Ising model on the square lattice, with J₁, J₃ and J₅

The infinite square lattice consists of the integer points (x, y), with metric R² = x² + y². Each site has a spin σ = ±1, and H = Σ J σᵢσⱼ, counting each pair once, with couplings labelled by symmetry class.

class | R² | example | pairs per site
1 | 1 | (0,0) to (1,0) | 2
3 | 4 | (0,0) to (2,0) | 2
5 | 8 | (0,0) to (2,2) | 2

Bound the ground-state energy per site, E₀, for (J₁, J₃, J₅) = (3, 1, 1), (−3, 1, 1), (−6, −1, 1) and (6, −1, 1).

With spatial averages C = ⟨σᵢσⱼ⟩, the energy per site is E = 2J₁C₁ + 2J₃C₃ + 2J₅C₅. An inequality that holds in every state of a small cluster can be averaged over all the cluster's symmetry images. That makes it a linear constraint on these moments in any configuration, periodic or not. Below, a, b, c, … are the values on a cluster's sites, in order, and brackets give the classes of their pairs. Each step adds a constraint that the last optimum violates, and minimizes E again. The steps were picked from a wider search, with the final certificate known.

For (3, 1, 1), E = 6C₁ + 2C₃ + 2C₅. Term by term, E ≥ −10 at the moments (C₁, C₃, C₅) = (−1, −1, −1).
On the straight row a (0,0), b (1,0), c (2,0) [ab, bc in class 1; ac in 3], ⟨(a+b+c)²⟩ = 3 + 4C₁ + 2C₃ ≥ 1, as the sum is odd, so L₁ = 1 + 2C₁ + C₃ ≥ 0. It was −2 at the last optimum; now linear programming gives E ≥ −6 at (−1, 1, −1).
On the right triangle a (0,0), b (2,0), c (0,2) [ab, ac in 3; bc in 5], (b+c−a)² ≥ 1 gives L₂ = 1 − 2C₃ + C₅ ≥ 0. It was −2; now E ≥ −5 at (−1/2, 0, −1).
The certificate is E + 5 = 3L₁ + (1/2)L₂ + (3/2)(1 + C₅), in which no term is negative. From above, a search of periodic cells suggests σ = −1 only where 2x + y ≡ 0, 1 mod 4 (4-site cell). Per cell 6 of 8, 4 of 8 and 8 of 8 pairs are antiparallel, which matches the optimum, so E₀ = −5.
Relative to the ordering energy (a uniformly random configuration’s energy minus this one’s), 5, the gap went 100%, 20%, 0, and dropping one constraint reopens it to 100% (L₁) or 20% (L₂). For general couplings the multipliers are J₁ on L₁, (J₁ − 2J₃)/2 on L₂ and (2J₃ + 4J₅ − J₁)/2 on (1 + C₅). Varying J₃ alone, the proof holds for −1/2 ≤ J₃ ≤ 3/2. Below −1/2 the structure is beaten by σ = −1 only where x + y ≡ 0 mod 2 (2-site √2×√2 cell), with moments (−1, 1, 1).

For (−3, 1, 1), E = −6C₁ + 2C₃ + 2C₅. With L₁ and L₂, E ≥ −10 at (1, −1, −1).
On the sites of L₁, (a−b+c)² ≥ 1 gives L₃ = 1 − 2C₁ + C₃ ≥ 0. It was −2; now E ≥ −5 at (1/2, 0, −1).
The certificate is E + 5 = (1/2)L₂ + 3L₃ + (3/2)(1 + C₅). Take σ = −1 only where y ≡ 0, 1 mod 4 (4-site cell). Per cell 2 of 8, 4 of 8 and 8 of 8 pairs are antiparallel, which matches the optimum, so E₀ = −5.
Relative to the ordering energy, 5, the gap went 100%, 0, and dropping one constraint reopens it to 20% (L₂) or 100% (L₃). As C₁ = 1/2 − (1/4)L₂ − (1/2)L₃ + (1/4)(1 + C₅), any configuration within ε of E₀ has 1/2 − (1/2)ε ≤ C₁ ≤ 1/2 + (1/6)ε.

For (−6, −1, 1), E = −12C₁ − 2C₃ + 2C₅. With L₁ to L₃, E ≥ −12 at (1, 1, 1).
The certificate is E + 12 = 2L₂ + 2L₃ + 8(1 − C₁). Take σ = +1 everywhere. Per cell 0 of 2, 0 of 2 and 0 of 2 pairs are antiparallel, which matches the optimum, so E₀ = −12.
Relative to the ordering energy, 12, dropping one constraint reopens the gap to 33% (L₂) or 17% (L₃). For general couplings the multipliers are 2J₅ on L₂, 2J₃ + 4J₅ on L₃ and −2J₁ − 4J₃ − 8J₅ on (1 − C₁). Varying J₃ alone, the proof holds for −2 ≤ J₃ ≤ 1. Above 1 the structure is beaten by σ = −1 only where y ≡ 0, 1 mod 4 (4-site cell), with moments (1/2, 0, −1).

For (6, −1, 1), E = 12C₁ − 2C₃ + 2C₅. With L₁ to L₃, E ≥ −12 at (−1, 1, 1).
The certificate is E + 12 = 2L₁ + 2L₂ + 8(1 + C₁). Take σ = −1 only where x + y ≡ 0 mod 2 (2-site √2×√2 cell). Per cell 4 of 4, 0 of 4 and 0 of 4 pairs are antiparallel, which matches the optimum, so E₀ = −12.
Relative to the ordering energy, 12, dropping one constraint reopens the gap to 17% (L₁) or 33% (L₂). The simpler choice of σ = +1 everywhere has moments (1, 1, 1), so the certificate's nonzero terms are L₁ = 4 and 1 + C₁ = 2, and it lies 2·4 + 8·2 = 24 above the lower bound.

The searches whose results were kept took under 0.01 s, with candidate clusters and inequalities already listed.